Ground-state conditions on ⟨X⟩ for the transverse-field Ising ferromagnet on a modulated body-centred cubic lattice, J = (−1, −0.5), h = 2

Spins 1/2 with Pauli matrices X, Y, Z sit on an infinite body-centred cubic lattice with a periodic pattern of couplings. Its 3D cell has four sites (A1, A2, B, C), and B(−1,0,0) is B shifted by (−1,0,0) cells. Each cell's 16 bonds form two symmetry classes:
class 1, J₁ = −1: A1–B, A1–B(−1,0,0), A1–B(0,1,0), A1–B(−1,1,0), A2–B, A2–B(−1,0,0), A2–B(0,0,1), A2–B(−1,0,1) (making a connected net)
class 2, J₂ = −0.5: A1–C, A1–C(1,0,0), A1–C(0,0,−1), A1–C(1,0,−1), A2–C, A2–C(1,0,0), A2–C(0,−1,0), A2–C(1,−1,0) (making a connected net)
H = Σ J ZᵢZⱼ − h Σ Xᵢ counts each bond once, with h = 2. Bound x(B), the mean of ⟨X⟩ over the B sites, from both sides, for every periodic state that has the least energy per site, e.

Bounds and ranges are rounded outwards (lower ends down, upper ends up). Widths and percentages come from the printed numbers.

Let z₁, z₂ be the means of ⟨ZZ⟩ over each class and x(A), x(B), x(C) those of ⟨X⟩ over each letter's sites. Then e = −2z₁ − z₂ − x(A) − 0.5 x(B) − 0.5 x(C). A ground state is stationary, ⟨[H, O]⟩ = 0 for any local O. It is also stable, ⟨P†[H, P]⟩ ≥ 0, as no local operator P can lower its energy (Bratteli–Kishimoto–Robinson). Both conditions are linear in the state, so they survive averaging over symmetries.

Call B site 0 and its neighbours A1, A2, A1(1,0,0), A1(0,−1,0), A2(1,0,0), A2(0,0,−1), A1(1,−1,0), A2(1,0,−1) sites 1 to 8. Then
  [H, Z₀]/2i = 2Y₀
  [H, Y₀]/2i = −2Z₀ + X₀Z₁ + X₀Z₂ + X₀Z₃ + X₀Z₄ + X₀Z₅ + X₀Z₆ + X₀Z₇ + X₀Z₈
For P = aZ₀ + ibY₀, stability reads a²(2x(B)) + 2ab(2) + b²(2x(B) + 8z₁) ≥ 0 for all real a and b. So x(B) > 0 and, since |⟨ZZ⟩| ≤ 1, the determinant gives 2x(B)² + 8x(B) ≥ 2. That alone proves x(B) ≥ 0.236.
Stationarity of Y₀Z₁, with equivalent strings merged, is
  x(B) + 2⟨Y₀Y₁⟩ − 2z₁ + 2⟨X₀Z₁Z₂⟩ + ⟨X₀Z₁Z₃⟩ + ⟨X₀Z₁Z₄⟩ + 2⟨X₀Z₁Z₅⟩ + ⟨X₀Z₁Z₇⟩ = 0.

Any state bounds e from above. These repeat a unit along the given cell vectors, perhaps with commuting or disjoint gates on top, so that interval arithmetic can evaluate them on the infinite lattice.
optimized unit | repeated by | e ≤
four unentangled spins | (1,0,0) (0,1,0) (0,0,1) | −3.3513
four spins with 16 commuting gates exp(−iθSᶻSᶻ), one a bond, in local axes | (1,0,0) (0,1,0) (0,0,1) | −3.3525
one 16-site cluster | (2,1,0) (0,1,1) (0,1,−1) | −3.3519
one 16-site cluster joined by four 4-site gates | (2,0,0) (0,1,1) (0,1,−1) | −3.3522

The matrix ⟨P†Q⟩ over any list of operators is positive semidefinite in every state. A ground state averaged over symmetries keeps its energy, so entries can be equated under translations and 16 point operations, and many vanish or coincide by spin symmetries and time reversal. Optimizing over the remaining entries, or moments, is a semidefinite program, whose dual certificate is verified in interval arithmetic. Lists are centred on A1, B and C, with 1 included, and reach is the sum of an operator's sites' distances from the centre, in bonds. This positivity uses X, Y, Z to reach 2 (105+105+105); H's own bond strings to reach 1 (8+8+8); other Pauli strings on bonds to reach 1 (64+64+64). Stability uses X, Y, Z to reach 1 (27+27+27); bond strings to reach 1 (72+72+72). The equations come from those short products O of two listed operators whose commutator needs no new moment. Each row minimizes and maximizes x(B), and also e where no trial energy is assumed.
row | constraints | moments | equations | x(B) | width, of the possible 2 | e | seconds for x(B)
1 | positivity, and e at most the unentangled state's | 622 | 0 | 0.198 to 0.338 | 7.0% | ≥ −3.3564 | 0.9
2 | positivity, and e at most the best trial state's | 622 | 0 | 0.207 to 0.330 | 6.2% | ≥ −3.3564 | 1
3 | positivity and stationarity, with no trial state | 622 | 21 | −1.000 to 1.000 | 100% | −3.3562 to 3.3562 | 0.7
4 | row 3, and stability for P on one site | 622 | 21 | 0.256 to 0.926 | 34% | −3.3562 to −2.0116 | 1
5 | row 3, and stability for sums of one-site operators | 622 | 21 | 0.256 to 0.891 | 32% | −3.3562 to −2.1392 | 1
6 | row 5, with bond strings in those sums | 1231 | 81 | 0.258 to 0.863 | 30% | −3.3545 to −2.2147 | 3
7 | row 6 without stationarity | 1231 | 0 | 0.258 to 0.883 | 31% | −3.3546 to −2.1930 | 3
8 | row 6, and e at most the best trial state's | 1231 | 81 | 0.258 to 0.266 | 0.40% | ≥ −3.3545 | 3
9 | row 8 with longer lists | 2635 | 101 | 0.258 to 0.265 | 0.35% | ≥ −3.3541 | 24

Row 9 takes X, Y, Z to reach 3 (273+273+273); H's own bond strings to reach 3 (64+64+64) for positivity. The trial energy alone (row 2) leaves a window of 0.123, stability and stationarity alone (row 6) leave 0.605, and together (row 8) they leave 0.008. With no wavefunction at all, the conditions prove e ≤ −2.2147, which is weaker than even the unentangled state.

The rows' certificates aren't printed. Row 9 gives the best lower bound on e, and a trial state the best upper one. So −3.3541 ≤ e ≤ −3.3525. Quantum Monte Carlo on 1152 sites at temperature 1/10 gives an uncertified −3.3526 ± 0.0006.
The result is 0.258 ≤ x(B) ≤ 0.265, from row 9. The unentangled state has 0.256, which is ruled out, and the best trial state has 0.259. Row 8 also bounds other symmetry-averaged means:
mean | proved range
z₁ | 0.905 to 0.910
z₂ | 0.826 to 0.832
x(A) | 0.337 to 0.344
ZZ on A1–A2 (2 steps apart) | 0.880 to 0.887
ZZ on A1–A1(1,0,0) (2 steps apart) | 0.879 to 0.887
ZZ on A1–B(1,0,0) (3 steps apart) | 0.899 to 0.912

At other fields, row 6 needs no trial state to give:
h | x(B) | e | width of e's range, relative to its lower end
0.5 | 0.062 to 0.842 | −3.0222 to −0.7266 | 76%
1 | 0.126 to 0.836 | −3.0886 to −1.2402 | 60%
1.5 | 0.191 to 0.844 | −3.1993 to −1.7316 | 46%
2.5 | 0.330 to 0.887 | −3.5541 to −2.6954 | 24%
3 | 0.406 to 0.910 | −3.7981 to −3.1765 | 16%
4 | 0.577 to 0.941 | −4.4162 to −4.1442 | 6.2%